Model of an ion on sidebands of two modes with a Kerr term: third level of a sector

A doublet (σz = ±1, σ₊ = σ₋† = |↑⟩⟨↓|) couples to untruncated oscillators a and b. In units of a's quantum,
H = a†a + 0.5b†b + 0.1σz + 0.05a†²a² + 0.6(a²σ₊ + a†²σ₋) + 0.2(b†σ₊ + bσ₋).
Enclose the third-lowest eigenvalue E among the states that H connects to |0,0,↓⟩ (no quanta in a, none in b).

Bounds are rounded outwards (lower ones down, upper ones up). Gaps come from the printed numbers.

a²σ₊ annihilates |0,0,↓⟩, and b†σ₊ and a†²σ₋ alternately generate |0,0,↓⟩, |0,1,↑⟩, |2,1,↓⟩, |2,2,↑⟩, |4,2,↓⟩, …. In this chain d(n) = ⟨n|H|n⟩ and β(n) = ⟨n−1|H|n⟩², counting sites from 0.
|2j,j,↓⟩: d(2j) = 2j + 0.5j − 0.1 + 0.05(2j)(2j−1) = 0.2j² + 2.4j − 0.1, β(2j) = 0.36(2j)(2j−1).
|2j,j+1,↑⟩: d(2j+1) = 2j + 0.5(j+1) + 0.1 + 0.05(2j)(2j−1) = 0.2j² + 2.4j + 0.6, β(2j+1) = 0.04(j+1).
Thus d = −0.1, 0.6, 2.5, 3.2, 5.5, 6.2, 8.9, 9.6, … and β = 0, 0.04, 0.72, 0.08, 4.32, 0.12, 10.8, 0.16, ….

For any weight q > 0, a link can lower the energy by at most qψ(n)² + (β/q)ψ(n−1)², by a completed square. So H ≥ diag R, with R(n) = d(n) − q(n) − β(n+1)/q(n+1) and q(0) = 0. For the tail, q(2j) = 0.8(2j) and q(2j+1) = 0.64(j+1) give
R(2j) = 0.2j² + 2.4j − 0.1 − 0.8(2j) − 0.0625 = 0.2j² + 0.8j − 0.1625,
R(2j+1) = 0.2j² + 2.4j + 0.6 − 0.64(j+1) − 0.45(2j+1) = 0.2j² + 0.86j − 0.49.
Beyond site 6, R(n) ≥ R(7) = 3.89 ≥ x = 1.911, so there the pivots of H − x, eliminated inwards by p(n) = d(n) − x − β(n+1)/p(n+1), are at least q(n). From q(7) = 2.56, rounding down:
p(6): 6.989 − 0.16/2.56 → 6.926
p(5): 4.289 − 10.8/6.926 → 2.729
p(4): 3.589 − 0.12/2.729 → 3.545
p(3): 1.289 − 4.32/3.545 → 0.07
p(2): 0.589 − 0.08/0.07 → −0.554
p(1): −1.311 + 0.72/0.554 → −0.012
p(0): −2.011 + 0.04/0.012 → 1.322
With two negative pivots, Sylvester's law of inertia allows at most two levels below x, so E ≥ 1.911.

Cutting the chain after site 6 can only raise each level (Ritz). At x = 1.913, rounding up:
p(6): 6.987 → 6.987
p(5): 4.287 − 10.8/6.987 → 2.742
p(4): 3.587 − 0.12/2.742 → 3.544
p(3): 1.287 − 4.32/3.544 → 0.069
p(2): 0.587 − 0.08/0.069 → −0.572
p(1): −1.313 + 0.72/0.572 → −0.054
p(0): −2.013 + 0.04/0.054 → −1.272
Three are negative, so E < 1.913.

Likewise, with more digits and enough sites to converge, for levels 1 to 4:
level | uncoupled | lower | upper
1 | −0.1 | −0.1789 | −0.1788
2 | 0.6 | 0.3482 | 0.3483
3 | 2.5 | 1.9114 | 1.9115
4 | 3.2 | 2.8763 | 2.8764
Levels 1 and 2 stay at least 0.527 apart.

Levels 2 to 4 have the mean spacing D ≈ 1.26. Each row is a separate certificate, whose pivots keep more digits than the worked ones.
last site kept | lower (pivots) | upper (chain cut there) | gap/D | time
2 | 0.57 (tail) | 2.83 | 1.8 | 4 ms
3 | 1.78 | 2.70 | 0.73 | 3 ms
4 | 1.906 | 1.922 | 0.013 | 3 ms
5 | 1.9078 | 1.9153 | 0.0060 | 4 ms
7 | 1.911460 | 1.911473 | 1.0e-5 | 3 ms
8 | 1.911466946 | 1.911466991 | 3.6e-8 | 4 ms
(tail): set by the least R further out.

The uncertified eigenvector's largest weights are 69.5% on |2,2,↑⟩, 23.9% on |4,2,↓⟩ and 4.2% on |2,1,↓⟩, with ⟨a†a⟩ ≈ 2.45, ⟨b†b⟩ ≈ 1.94 and ⟨σz⟩ ≈ 0.435.